N-representability conditions along a potential curve: starting from 6 electrons in 5 orbitals of the anion [C-]#CCO with its O–H7 bond stretched to 1.10 Å

We compare three geometries.
A. The anion C₃H₃O⁻ (SMILES [C-]#CCO, with its heavy atoms numbered from the left), with its O–H7 bond stretched from 0.97 to 1.10 Å. Bond lengths in Å: C1–C2 1.23.
B. The anion C₃H₃O⁻, with its O–H7 bond stretched from 0.97 to 1.35 Å. Bond lengths in Å: C1–C2 1.23.
C. The anion C₃H₃O⁻, with its O–H7 bond stretched from 0.97 to 1.60 Å. Bond lengths in Å: C1–C2 1.23.

We keep 6 electrons in 5 atom-centred combinations of RHF/6-31G orbitals, and freeze the other 24. They are 1 = sp(O→H7), 2 = s(H7), 3 = sp(C1), 4 = p(C1), 5 = p(C2). At C, 1 = p(O→H7).

H = Σ h_pq E_pq + ½ Σ (pq|rs)(E_pq E_rs − δ_qr E_ps), where E_pq = a_p†a_q + b_p†b_q, and a and b annihilate up and down electrons. Our bounds are for this finite model, defined by these rounded integrals, with h_pq = h_qp, (pq|rs) = (qp|rs) = (rs|pq) and all others zero. Repulsion integrals under 2 were replaced by their mean field. All energies are in millihartree. H leaves out the nuclear repulsion and the frozen electrons' energy, which change with the geometry, so only the gaps can be compared between geometries. Each integral is given at A/B/C.
h11 = −1887/−1689/−1562, h22 = −1515/−1463/−1407, h33 = −1788/−1790/−1791, h44 = −1647/−1650/−1650, h55 = −1504/−1498/−1489, h12 = −387/−237/−149, h13 = 0/0/−1, h14 = 8/7/6, h15 = 4/10/13, h23 = 3/3/4, h24 = 3/2/4, h25 = 52/53/50, h34 = 17/18/19, h35 = −5/−5/−5, h45 = −150/−151/−152
(11|11) = 988/892/829, (11|22) = 497/419/359, (11|33) = 138/138/138, (11|44) = 156/155/155, (11|55) = 227/226/226, (22|22) = 776/735/697, (22|33) = 156/159/162, (22|44) = 175/178/181, (22|55) = 238/235/230, (33|33) = 625/625/625, (33|44) = 542/542/542, (33|55) = 283/283/284, (44|44) = 615/614/614, (44|55) = 343/343/343, (55|55) = 606/607/608
(12|12) = 16/12/9, (25|25) = 2/2/2, (34|34) = 81/81/81, (35|35) = 4/4/4, (45|45) = 7/7/7
(11|12) = −11/−19/−21, (11|13) = −2/−2/−2, (11|14) = −3/−4/−4, (11|15) = −2/−3/−3, (11|23) = −3/−2/−2, (11|24) = 2/2/0, (11|25) = 5/2/0, (11|34) = −6/−6/−6, (11|35) = 2/2/2, (22|12) = 31/14/2, (22|15) = 0/−2/−3, (22|23) = −5/−5/−5, (22|24) = 4/4/3, (22|25) = 6/3/0, (22|34) = −12/−14/−15, (22|35) = 4/4/4, (22|45) = 2/2/3, (33|14) = −2/−3/−3, (33|23) = 2/2/2, (33|24) = 2/3/4, (33|45) = −21/−21/−21, (44|14) = −3/−3/−4, (44|23) = 2/2/0, (44|24) = 3/4/4, (44|25) = 2/0/0, (44|45) = −16/−16/−16, (55|12) = 4/3/3, (55|15) = −2/0/0, (55|25) = 7/8/8, (55|45) = −15/−15/−15
(34|35) = −10/−10/−10

We want one set of conditions that bounds the energy E of the lowest singlet well at all three geometries. Which are needed where? The variational 2-RDM (two-electron reduced density matrix) lower bound, or bootstrap, is a semidefinite program. Its unknowns are the one- and two-body moments (expectation values), and it minimizes ⟨H⟩ under conditions that the true state meets. The moments that it finds, the minimizer, need not be those of any state. They can be taken real, and averaged over spin rotations. We start with the sum rules ⟨N⟩ = 6, ⟨E_pq N⟩ = 6⟨E_pq⟩ and ⟨S²⟩ = 0, and with ⟨O†O⟩ ≥ 0 for every O that removes two electrons (the P condition), adds two (Q) or moves one (G). At each step we try further conditions, going on to larger ones, up to a limit, if none gains much. We shortlist them by their results, and from that list keep the cheapest that lowers the largest gap at least three quarters as much as the best.

For orbital 1, say, α1 = a1†a1, β1 = b1†b1, α1′ = 1 − α1, n1 = E11, m1 = 2 − n1, q1 = n1 − 1, S1 is its spin, and z1 and s1 project on zero and single occupation. Numbers are computed in floating point unless they are called proved. Proved bounds are rounded outwards. Unproved energies and gains can be off by 1 in their last digit, as we round them so that they add up. Working uses the printed numbers, an expectation value given without working uses the unrounded moments, and a 0 may be a small number rounded.

The upper bounds come from trial states. Their main configurations are given as the number of electrons in each orbital, with their weights rounded down.
At A, the lowest singlet eigenvector is at −6637.828, with 11211 33.0%, 20211 22.4%, 11202 16.4%, 20202 11.1%, 11220 4.7%, 02211 4.2%.
At B, the lowest singlet eigenvector is at −6181.256, with 11211 37.1%, 20211 18.4%, 11202 18.3%, 20202 9.0%, 11220 5.4%, 02211 3.6%.
At C, the lowest singlet eigenvector is at −5886.721, with 11211 42.1%, 11202 20.4%, 20211 14.0%, 20202 6.6%, 11220 6.2%, 02211 2.8%.

Step 1. P, Q and G leave gaps of 0.167, 0.586 and 1.227.

We look at A. We show a few of the moments, rounded, in units of 10⁻⁵. We mostly pick ones that differ a lot from the trial state's, or that a test below depends on.
moment | meaning | trial state | minimizer
s2 | s(H7) singly occupied | 55340 | 55407
S1·S5 | spin correlation of sp(O→H7) and p(C2) | −51 | 230
S2·S4 | spin correlation of s(H7) and p(C1) | −74 | 214
S2·S5 | spin correlation of s(H7) and p(C2) | −594 | −954
E52 | an electron from s(H7) to p(C2) | −11900 | −12112
E43² | a pair from sp(C1) to p(C1) | −6507 | −6585
E21m1 | an electron from sp(O→H7) to s(H7), times holes in sp(O→H7) | 27692 | 27646
Against the trial state, the minimizer changes the terms of H that move no electrons by −0.322. Among the others, it saves most on moving an electron from s(H7) to p(C2) (−0.302).

To find the numbered tests, we scan thousands of simple inequalities at the minimizer, and pick a few that it breaks, favouring short ones with a large estimated gain.

Erdahl's T1 condition is ⟨O†O + OO†⟩ ≥ 0 for any sum O of products of three annihilators. The three-body terms cancel.
(1) This tests the amplitude for moving an electron from sp(O→H7) to s(H7) with the T1 operators u = a1a2b2, v = a1b1a2 and w = a2b2a5, writing (u,v) for ⟨u†v + vu†⟩.
(u,u) = ⟨α1α2β2 + α1′α2′β2′⟩ = ⟨½ − ½ s2 + ½ q1q2⟩ = 50000 − ½(55407) + ½(−43997) = 298
(v,v) = ⟨α1β1α2 + α1′β1′α2′⟩ = ⟨½ − ½ s1 + ½ q1q2⟩ = 50000 − ½(55072) + ½(−43997) = 465.5
(w,w) = ⟨α2β2α5 + α2′β2′α5′⟩ = ⟨½ − ½ s2 + ½ q2q5⟩ = 50000 − ½(55407) + ½(−6699) = 18947
(u,v) = ⟨b2†b1 − b2†b1α1 − b2†b1α2⟩ = ⟨−½ E21n2 + ½ E21m1⟩ = −½(28368) + ½(27646) = −361
(u,w) = ⟨−a5†a1 + a5†a1α2 + a5†a1β2⟩ = ⟨½ E51q2⟩ = ½(3371) = 1685.5
(v,w) = ⟨−a5†b2†b1a1⟩ = ⟨−½ E21E51⟩ = −½(2252) = −1126
For O = 19u + 12v − w, (O,O) = 361(298) + 144(465.5) + 18947 + 456(−361) − 38(1685.5) − 24(−1126) = −8084, which is impossible. The trial state gives 538.

We look at B. The unit is now 10⁻⁴.
moment | meaning | trial state | minimizer
s2 | s(H7) singly occupied | 6252 | 6267
S1·S5 | spin correlation of sp(O→H7) and p(C2) | −5 | 65
S2·S4 | spin correlation of s(H7) and p(C1) | 2 | 75
E52 | an electron from s(H7) to p(C2) | −1527 | −1603
E21m1 | an electron from sp(O→H7) to s(H7), times holes in sp(O→H7) | 2720 | 2700
Against the trial state, the minimizer changes the terms of H that move no electrons by −1.20. Among the others, it saves most on moving an electron from s(H7) to p(C2) (−1.01).

(2) This tests the amplitude for moving an electron from sp(O→H7) to s(H7) with the T1 operators u = a1a2b2, v = a1b1a2 and w = a2b2a5.
(u,u) = ⟨α1α2β2 + α1′α2′β2′⟩ = ⟨½ − ½ s2 + ½ q1q2⟩ = 5000 − ½(6267) + ½(−3618) = 57.5
(v,v) = ⟨α1β1α2 + α1′β1′α2′⟩ = ⟨½ − ½ s1 + ½ q1q2⟩ = 5000 − ½(6226) + ½(−3618) = 78
(w,w) = ⟨α2β2α5 + α2′β2′α5′⟩ = ⟨½ − ½ s2 + ½ q2q5⟩ = 5000 − ½(6267) + ½(−535) = 1599
(u,v) = ⟨b2†b1 − b2†b1α1 − b2†b1α2⟩ = ⟨−½ E21n2 + ½ E21m1⟩ = −½(2838) + ½(2700) = −69
(u,w) = ⟨−a5†a1 + a5†a1α2 + a5†a1β2⟩ = ⟨½ E51q2⟩ = ½(433) = 216.5
(v,w) = ⟨−a5†b2†b1a1⟩ = ⟨−½ E21E51⟩ = −½(278) = −139
For O = 12u + 8v − w, (O,O) = 144(57.5) + 64(78) + 1599 + 192(−69) − 24(216.5) − 16(−139) = −1349, which is impossible. The trial state gives 50.

We look at C.
moment | meaning | trial state | minimizer
q2 | excess electrons in s(H7) | −1674 | −1621
S2·S4 | spin correlation of s(H7) and p(C1) | 15 | 157
S2·S5 | spin correlation of s(H7) and p(C2) | −139 | −346
E52 | an electron from s(H7) to p(C2) | −1696 | −1868
E21m1 | an electron from p(O→H7) to s(H7), times holes in p(O→H7) | 2547 | 2496
Against the trial state, the minimizer changes the terms of H that move no electrons by −2.57. Among the others, it saves most on moving an electron from s(H7) to p(C2) (−1.96).

(3) This tests the amplitude for moving an electron from p(O→H7) to s(H7) with the T1 operators u = a1b1a2, v = a1a2b2 and w = a2b2a4.
(u,u) = ⟨α1β1α2 + α1′β1′α2′⟩ = ⟨½ − ½ s1 + ½ q1q2⟩ = 104
(v,v) = ⟨α1α2β2 + α1′α2′β2′⟩ = ⟨½ − ½ s2 + ½ q1q2⟩ = 90
(w,w) = ⟨α2β2α4 + α2′β2′α4′⟩ = ⟨½ − ½ s2 + ½ q2q4⟩ = 1565
(u,v) = ⟨b2†b1 − b2†b1α1 − b2†b1α2⟩ = ⟨−½ E21n2 + ½ E21m1⟩ = −112
(u,w) = ⟨−a4†b2†b1a1⟩ = ⟨−½ E21E41⟩ = −168
(v,w) = ⟨−a4†a1 + a4†a1α2 + a4†a1β2⟩ = ⟨½ E41q2⟩ = 25
For O = 11u + 11v + w, (O,O) = 121(104) + 121(90) + 1565 + 242(−112) + 22(−168) + 22(25) = −5211, which is impossible. The trial state gives 617.

(4) X = q1 + q2, the electrons in p(O→H7) and s(H7) less 2, takes integer values, so X² ≥ X.
⟨X⟩ = ⟨q1 + q2⟩ = 2027 + (−1621) = 406
⟨X²⟩ = ⟨2 − s1 − s2 + 2 q1q2⟩ = 20000 − 7059 − 7088 + 2(−2732) = 389
⟨½X(X − 1)⟩ = ½(389) − ½(406) = −8.5, which is impossible. The trial state gives 14.6. Mixing in 8.5/23.1 ≈ 37% of the trial state would repair it, so alone it can close at most that much of the gap.

T2 is like T1, but for products of a creator followed by two annihilators. Braces limit O to some orbitals. Three sets in braces give the orbitals for each of O's three factors. Doublet or quartet limits O to that spin.
A condition's cost is its number of Lagrange multipliers: one for an equation or inequality, and r(r + 1)/2 for each spin block with r rows, which makes 1000 for P, Q and G. Its gain is the rise in the bound when we add it and solve again.
To search for good orbitals for a type of condition, we estimate the gains of many choices at one geometry, solve with up to three of the most promising, and list the best at that geometry. Other candidates may just take the orbitals of a numbered test. In all we solve with 12 conditions, and list 7.
condition | cost | gain at A | gain at B | gain at C | largest gap
(4) alone | 1 | 0.000 | 0.000 | 0.045 | 1.182
quartet T2 on {1,2} | 3 | 0.000 | 0.000 | 0.000 | 1.227
(3) with any coefficients | 6 | 0.050 | 0.249 | 0.603 | 0.624
T1 on {2}{1,2}{1,5} | 16 | 0.078 | 0.307 | 0.682 | 0.545
T1 on {1,2,5} | 37 | 0.097 | 0.357 | 0.734 | 0.493
T1 on {1,2,4} | 37 | 0.058 | 0.279 | 0.659 | 0.568
quartet T2 on {2,4,5} | 45 | 0.033 | 0.141 | 0.249 | 0.978
We keep (3) with any coefficients, and the gaps become 0.117, 0.337 and 0.624.

Step 2. The largest gap is at C. The unit is now 10⁻⁵.
moment | meaning | trial state | minimizer
S1·S5 | spin correlation of p(O→H7) and p(C2) | −108 | 854
S2·S4 | spin correlation of s(H7) and p(C1) | 147 | 1146
E52 | an electron from s(H7) to p(C2) | −16962 | −17811
E21m1 | an electron from p(O→H7) to s(H7), times holes in p(O→H7) | 25470 | 25316
E51q2 | an electron from p(O→H7) to p(C2), times excess electrons in s(H7) | 4513 | 4708

(5) This tests the amplitude for moving an electron from p(O→H7) to s(H7) with the T1 operators u = a1a2b2, v = a1b1a2 and w = a2b2a5.
(u,u) = ⟨α1α2β2 + α1′α2′β2′⟩ = ⟨½ − ½ s2 + ½ q1q2⟩ = 885
(v,v) = ⟨α1β1α2 + α1′β1′α2′⟩ = ⟨½ − ½ s1 + ½ q1q2⟩ = 906
(w,w) = ⟨α2β2α5 + α2′β2′α5′⟩ = ⟨½ − ½ s2 + ½ q2q5⟩ = 12629
(u,v) = ⟨b2†b1 − b2†b1α1 − b2†b1α2⟩ = ⟨−½ E21n2 + ½ E21m1⟩ = −848
(u,w) = ⟨−a5†a1 + a5†a1α2 + a5†a1β2⟩ = ⟨½ E51q2⟩ = 2354
(v,w) = ⟨−a5†b2†b1a1⟩ = ⟨−½ E21E51⟩ = −1288
For O = 10u + 8v − w, (O,O) = 100(885) + 64(906) + 12629 + 160(−848) − 20(2354) − 16(−1288) = −3039, which is impossible. The trial state gives 713.

We solve with 8 conditions, and list 4.
condition | cost | gain at A | gain at B | gain at C | largest gap
quartet T2 on {1,2} | 3 | 0.000 | 0.000 | 0.000 | 0.624
(5) with any coefficients | 6 | 0.021 | 0.029 | 0.023 | 0.601
T1 on {2}{1,2}{1,5} | 16 | 0.028 | 0.058 | 0.079 | 0.545
T1 on {1,2,5} | 37 | 0.047 | 0.108 | 0.131 | 0.493
We keep T1 on {1,2,5}, and the gaps become 0.070, 0.229 and 0.493.

Step 3. The largest gap is at C. The unit is now 10⁻⁴.
moment | meaning | trial state | minimizer
m3q4 | holes in sp(C1) times excess electrons in p(C1) | 70 | 78
S1·S5 | spin correlation of p(O→H7) and p(C2) | −11 | 96
S2·S4 | spin correlation of s(H7) and p(C1) | 15 | 124
E52 | an electron from s(H7) to p(C2) | −1696 | −1765
E54m4 | an electron from p(C1) to p(C2), times holes in p(C1) | 5954 | 5944

(6) This tests the amplitude for moving an electron from p(C1) to p(C2) with the T1 operators u = a3a4b4 and v = a3b4a5.
(u,u) = ⟨α3α4β4 + α3′α4′β4′⟩ = ⟨½ + ½ q4 − ½ s4 − ½ m3q4⟩ = 5000 + ½(−2132) − ½(6045) − ½(78) = 872.5
(v,v) = ⟨α3β4α5 + α3′β4′α5′⟩ = ⟨¼ + ¼ q4 + ¼ q5 − ¼ m3q4 − ¼ m3q5 + ¼ q4q5 − ⅓ S3·S4 + ⅓ S3·S5 − ⅓ S4·S5⟩ = 2500 + ¼(−2132) + ¼(1880) − ¼(78) − ¼(54) + ¼(−3685) − ⅓(1) + ⅓(−1) − ⅓(−4422) ≈ 2956
(u,v) = ⟨a5†a4α3′ − a5†a4β4⟩ = ⟨−½ E54 + ½ E54m4 + ⅙ E54m3 + ⅙ E53E34⟩ = −½(9165) + ½(5944) + ⅙(−5) + ⅙(−5) ≈ −1612
For O = 11u + 6v, (O,O) = 121(872.5) + 36(2956) + 132(−1612) = −795.5, which is impossible. The trial state gives 249. So alone it can close at most 795.5/1044.5 ≈ 76% of the gap.

We can ask that a few orbitals have a positive reduced density matrix, with only the electron numbers and spins that the other orbitals can complete. Its higher moments are new unknowns, shared with any other condition on those orbitals.
We solve with 19 conditions, and list 8.
condition | cost | gain at A | gain at B | gain at C | largest gap
(6) alone | 1 | 0.000 | 0.023 | 0.073 | 0.420
quartet T2 on {1,2} | 3 | 0.000 | 0.000 | 0.000 | 0.493
T1 on {3}{4}{4,5} | 7 | 0.002 | 0.040 | 0.097 | 0.396
density matrix of {1,2} | 15 | 0.000 | 0.000 | 0.000 | 0.493
T1 on {3,4,5} | 37 | 0.004 | 0.049 | 0.114 | 0.379
T2 on {1,2} | 39 | 0.000 | 0.000 | 0.000 | 0.493
quartet T2 on {4,5}†{1,4,5}{2,4,5} | 78 | 0.018 | 0.079 | 0.149 | 0.344
density matrix of {3,4,5} | 91 | 0.006 | 0.062 | 0.171 | 0.322
We keep quartet T2 on {4,5}†{1,4,5}{2,4,5}, and the gaps become 0.052, 0.150 and 0.344.

Step 4. The largest gap is at C.
moment | meaning | trial state | minimizer
S1·S5 | spin correlation of p(O→H7) and p(C2) | −11 | 22
S2·S4 | spin correlation of s(H7) and p(C1) | 15 | 47
S2·S5 | spin correlation of s(H7) and p(C2) | −139 | −185
E52 | an electron from s(H7) to p(C2) | −1696 | −1730
E43² | a pair from sp(C1) to p(C1) | −652 | −675

T2′ extends T2 by letting each of its two squares add its own single annihilators, on any of the same orbitals, to O.
We solve with 10 conditions, and list 4.
condition | cost | gain at A | gain at B | gain at C | largest gap
quartet T2 on {1,2} | 3 | 0.000 | 0.000 | 0.000 | 0.344
T2 on {1,2} | 39 | 0.000 | 0.000 | 0.000 | 0.344
density matrix of {3,4,5} | 91 | 0.002 | 0.034 | 0.135 | 0.209
T2′ on {3}†{1,2}{1,3} | 97 | 0.000 | 0.000 | 0.002 | 0.342
We keep the density matrix of {3,4,5}, and the gaps become 0.050, 0.116 and 0.209.

Step 5. The largest gap is at C. The unit is now 10⁻⁵.
moment | meaning | trial state | minimizer
S1·S5 | spin correlation of p(O→H7) and p(C2) | −108 | 198
S2·S4 | spin correlation of s(H7) and p(C1) | 147 | 452
E23 | an electron from sp(C1) to s(H7) | −555 | −906
E52 | an electron from s(H7) to p(C2) | −16962 | −17174
E53E31 | electrons from sp(C1) to p(C2) and from p(O→H7) to sp(C1) | 78 | 116

(7) This tests the amplitude for moving an electron from p(O→H7) to p(C2) with the T2 operators u = b3†a1a3, v = b3†a3a5 and w = b3†a1a2.
(u,u) = ⟨α1α3β3′ + α1′α3′β3⟩ = ⟨½ m3 − z3 + ⅔ S1·S3⟩ = 8
(v,v) = ⟨α3β3′α5 + α3′β3α5′⟩ = ⟨½ m3 − z3 + ⅔ S3·S5⟩ = 18
(w,w) = ⟨α1α2β3′ + α1′α2′β3⟩ = ⟨¼ − ¼ q1 − ¼ q2 + ¼ q1q2 + ¼ q1m3 + ¼ q2m3 + ⅓ S1·S2 + ⅓ S1·S3 + ⅓ S2·S3⟩ = 99
(u,v) = ⟨a5†a1α3′ − a5†a1β3′⟩ = ⟨−⅙ E51m3 + ⅓ E53E31⟩ = 20
(u,w) = ⟨−a2†a3 + a2†a3α1 + a2†a3β3′⟩ = ⟨−⅓ E23 + ½ E23m3 + ⅙ E23q1 − ⅙ E13E21⟩ = 27
(v,w) = ⟨a1†a2†a5a3⟩ = ⟨⅙ E13E25 − ⅙ E23E15⟩ = −12
For O = 3u − 2v − w, (O,O) = 9(8) + 4(18) + 99 − 12(20) − 6(27) + 4(−12) = −207, which is impossible. The trial state gives 89. So alone it can close at most 207/296 ≈ 70% of the gap.

We solve with 23 conditions, and list 10. From a long list like this one we also drop some at random, but never the best of all at that geometry.
condition | cost | gain at A | gain at B | gain at C | largest gap
(7) alone | 1 | 0.000 | 0.002 | 0.005 | 0.204
(7) with any coefficients | 6 | 0.000 | 0.003 | 0.005 | 0.204
T1 on {1,2,4} | 37 | 0.000 | 0.001 | 0.002 | 0.207
T2′ on {3}†{1,5}{2,3} | 146 | 0.000 | 0.003 | 0.006 | 0.203
T1 on {1,2,4,5} | 220 | 0.010 | 0.026 | 0.044 | 0.165
quartet T2 on {1,2,4,5} | 300 | 0.016 | 0.040 | 0.067 | 0.142
T2′ on {1,3}†{1,5}{2,3} | 336 | 0.007 | 0.006 | 0.010 | 0.199
density matrix of {1,2,3,5} | 475 | 0.043 | 0.098 | 0.171 | 0.038
T2 on {2,3,4,5}†{1,2,4}{1,2,4} | 744 | 0.006 | 0.014 | 0.024 | 0.185
all of T1 | 875 | 0.032 | 0.083 | 0.149 | 0.060
We keep the density matrix of {1,2,3,5}, and the gaps become 0.007, 0.018 and 0.038.

The non-parallelity error, the largest gap less the smallest, has gone from 1.060 to 0.031. For comparison, P, Q and G would leave 0.019, 0.036 and 0.070 with all of T1 at a cost of 875, or 0.000, 0.001 and 0.004 with all of T2′ at a cost of 10455.

For the conditions that we kept, the Lagrange multipliers write H as a constant plus terms with nonnegative expectation values (a sum-of-squares certificate, too long to print). Rounding them and the trial states, checking in exact arithmetic and rounding the result outwards proves −6637.835 ≤ E(A) ≤ −6637.827, −6181.274 ≤ E(B) ≤ −6181.255 and −5886.760 ≤ E(C) ≤ −5886.721.
Evaluating the certificate in the trial state shows where the remaining gap at C is, rounded so as to add up: 0.005 in Q, 0.021 in G, 0.004 in quartet T2 on {4,5}†{1,4,5}{2,4,5}, 0.005 in the density matrix of {3,4,5} and 0.003 in the density matrix of {1,2,3,5}. The other conditions have under 0.001 each.